Making a bootstrap see the offset charge of a Cooper-pair box with Josephson energy −8 cos φ

An island has H = 4(n − g)² + V in units of e²/2C, with V = −8 cos φ and offset charge g = 0.4. The phase has period 2π, and n = −i d/dφ counts Cooper pairs, with no cut-off. Bound the ground energy E₀.

Bounds, including those on ε and the shift, are rounded outwards (lower ones down, upper ones up). Gaps and percentages come from the printed numbers.

The charging energy is 4n² − 3.2n + 0.64. With u = exp(iφ), n − g has the same commutators as n, so squares alone can't prove more than the ground energy at g = 0. But charges are integers, which makes P = n(n − 1) nonnegative.

The bound that ignores the offset is min ε, where ε is the local energy of any exp F at g = 0. Take
  F = 0.9 cos φ
  ∂F = −0.9 sin φ
  ε = −1.62 − 4.4 cos φ + 1.62 cos 2φ
A sum of squares proves ε ≥ −4.74, so E₀ ≥ −4.74. With more harmonics,
  F = 1.13 cos φ − 0.06 cos 2φ
  ε = −2.5826 − 2.9376 cos φ + 1.5938 cos 2φ − 0.5424 cos 3φ + 0.0288 cos 4φ
Now ε ≥ −4.45, so E₀ ≥ −4.45. On the charge states −1, 0, 1, 2,
  H = [7.84, −4, 0, 0; −4, 0.64, −4, 0; 0, −4, 1.44, −4; 0, 0, −4, 10.24],
and the vector (0.33, 1, 0.88, 0.24) gives E₀ ≤ −4.209.

Level L imposes ⟨O†O⟩ ≥ 0 on products of up to L of V's exponentials, or up to L − 1 and one charge, and ⟨O†PO⟩ ≥ 0 on products of up to L − 1. The duals are checked exactly. The gap is the distance to the best upper bound, relative to the shift E₀(g) − E₀(0) ≈ 0.0193.

L | free moments | lower bound without P | with P | gap | seconds
1 | 5 | −4.715 | −4.715 | 24 | 0.02
2 | 11 | −4.324 | −4.301 | 2.1 | 0.03
3 | 17 | −4.2903 | −4.2642 | 0.15 | 0.04
4 | 23 | −4.28318 | −4.26152 | 0.014 | 0.05
5 | 29 | −4.28122 | −4.261265 | 0.0013 | 0.06
6 | 35 | −4.28068 | −4.2612427 | 9.9×10⁻⁵ | 0.09
7 | 41 | −4.280553 | −4.26124094 | 7.8×10⁻⁶ | 0.1

A trial state with |n| ≤ 30 gives E₀ ≤ −4.26124079. At g = 0, the last bound without P and a similar trial state put E₀(0) in [−4.280553, −4.28051881], so the shift lies in [0.0192778, 0.0193123]. At level 2 the heaviest term with P is about 1.6 O†PO, with O ≈ 1 − 0.3u − 0.3u⁻¹, rounded to tenths and without any smaller terms.

kept at level 4 (selected cases) | lower bound | part of the full gain
no P | −4.28318 | 0%
only ⟨P⟩ ≥ 0 | −4.28318 | 0%
⟨O†PO⟩ with up to one exponential | −4.28039 | 12.9%
⟨O†PO⟩ with up to two exponentials | −4.26413 | 88.0%
everything | −4.26152 | 100%

The last optimum without P has ⟨n⟩ = g and ⟨n(n − 1)⟩ = 0.18, so ⟨P⟩ ≥ 0 by itself doesn't exclude it.

As the offset varies:

g | E₀, from level 4 and a trial state
0.1 | [−4.2818, −4.2785]
0.2 | [−4.2752, −4.2732]
0.3 | [−4.26735, −4.26660]
0.5 | [−4.25934, −4.25918]